Kambe's coupling scheme for a Heisenberg magnet on a square pyramid

Site i has spin sᵢ and spin vector Sᵢ (ħ = 1). Find the lowest eigenvalue E₀, and the fields h at which the magnetization jumps when −hΣᵢ Sᵢᶻ is added, for
  (a) H = 3S₁·S₃ + 3S₁·S₄ + 3S₁·S₅ + 3S₂·S₃ + 3S₂·S₄ + 3S₂·S₅ + S₃·S₅ + S₄·S₅, with all spins 3/2
  (b) H = 2S₁·S₃ + 2S₁·S₄ + 2S₁·S₅ + 2S₂·S₃ + 2S₂·S₄ + 2S₂·S₅ + 5S₃·S₅ + 5S₄·S₅, with spin 1/2 on sites 1, 2, 3 and 4; 5/2 on site 5

(a) Let A = S₁ + S₂, B = S₃ + S₄, C = B + S₅, S = A + C. Then
  H = B·S₅ + 3A·C = −(3/2)A² − (1/2)B² − C² + (3/2)S² − 15/8.
These squares commute, a group of spin p has the square p(p + 1), and only the triangle rule ties their spins. For each spin of each group, keep the least sum of the terms within it, with the spins of its two parts that reach it:
  For A, spin 0 gives 0; 1 gives −3; 2 gives −9; 3 gives −18
  For B, spin 0 gives 0; 1 gives −1; 2 gives −3; 3 gives −6
  For C, spin 1/2 from (2, 3/2) gives −3 − 3/4 = −15/4; 3/2 from (3, 3/2) gives −6 − 15/4 = −39/4; 5/2 from (3, 3/2) gives −6 − 35/4 = −59/4; 7/2 from (3, 3/2) gives −6 − 63/4 = −87/4; 9/2 from (3, 3/2) gives −6 − 99/4 = −123/4
  For S, spin 1/2 from (3, 7/2) gives −18 − 87/4 + 9/8 = −309/8; 3/2 from (3, 9/2) gives −18 − 123/4 + 45/8 = −345/8; 5/2 from (3, 9/2) gives −18 − 123/4 + 105/8 = −285/8; 7/2 from (3, 9/2) gives −18 − 123/4 + 189/8 = −201/8; 9/2 from (3, 9/2) gives −18 − 123/4 + 297/8 = −93/8; 11/2 from (3, 9/2) gives −18 − 123/4 + 429/8 = 39/8; 13/2 from (3, 9/2) gives −18 − 123/4 + 585/8 = 195/8; 15/2 from (3, 9/2) gives −18 − 123/4 + 765/8 = 375/8

So E₀ = −345/8 − 15/8 = −45, at total spin 3/2. Minimizing each square separately would give −99/2, 10% too low. The slopes of the lower convex hull of the last line are the fields: the magnetization jumps to 5/2 at h = 15/2, to 7/2 at h = 21/2, to 9/2 at h = 27/2, to 11/2 at h = 33/2, to 13/2 at h = 39/2 and to 15/2 at h = 45/2.

(b) With the same groups,
  H = 5B·S₅ + 2A·C = −A² − (5/2)B² + (3/2)C² + S² − 175/8.
The least partial sums are
  For A, spin 0 gives 0; 1 gives −2
  For B, spin 0 gives 0; 1 gives −5
  For C, spin 3/2 from (1, 5/2) gives −5 + 45/8 = 5/8; 5/2 from (1, 5/2) gives −5 + 105/8 = 65/8; 7/2 from (1, 5/2) gives −5 + 189/8 = 149/8
  For S, spin 1/2 from (1, 3/2) gives −2 + 5/8 + 3/4 = −5/8; 3/2 from (1, 3/2) gives −2 + 5/8 + 15/4 = 19/8; 5/2 from (1, 3/2) gives −2 + 5/8 + 35/4 = 59/8; 7/2 from (1, 5/2) gives −2 + 65/8 + 63/4 = 175/8; 9/2 from (1, 7/2) gives −2 + 149/8 + 99/4 = 331/8

So E₀ = −5/8 − 175/8 = −45/2, at total spin 1/2. Every square is at its own optimum. The magnetization jumps to 3/2 at h = 3, to 5/2 at h = 5, to 7/2 at h = 29/2 and to 9/2 at h = 39/2.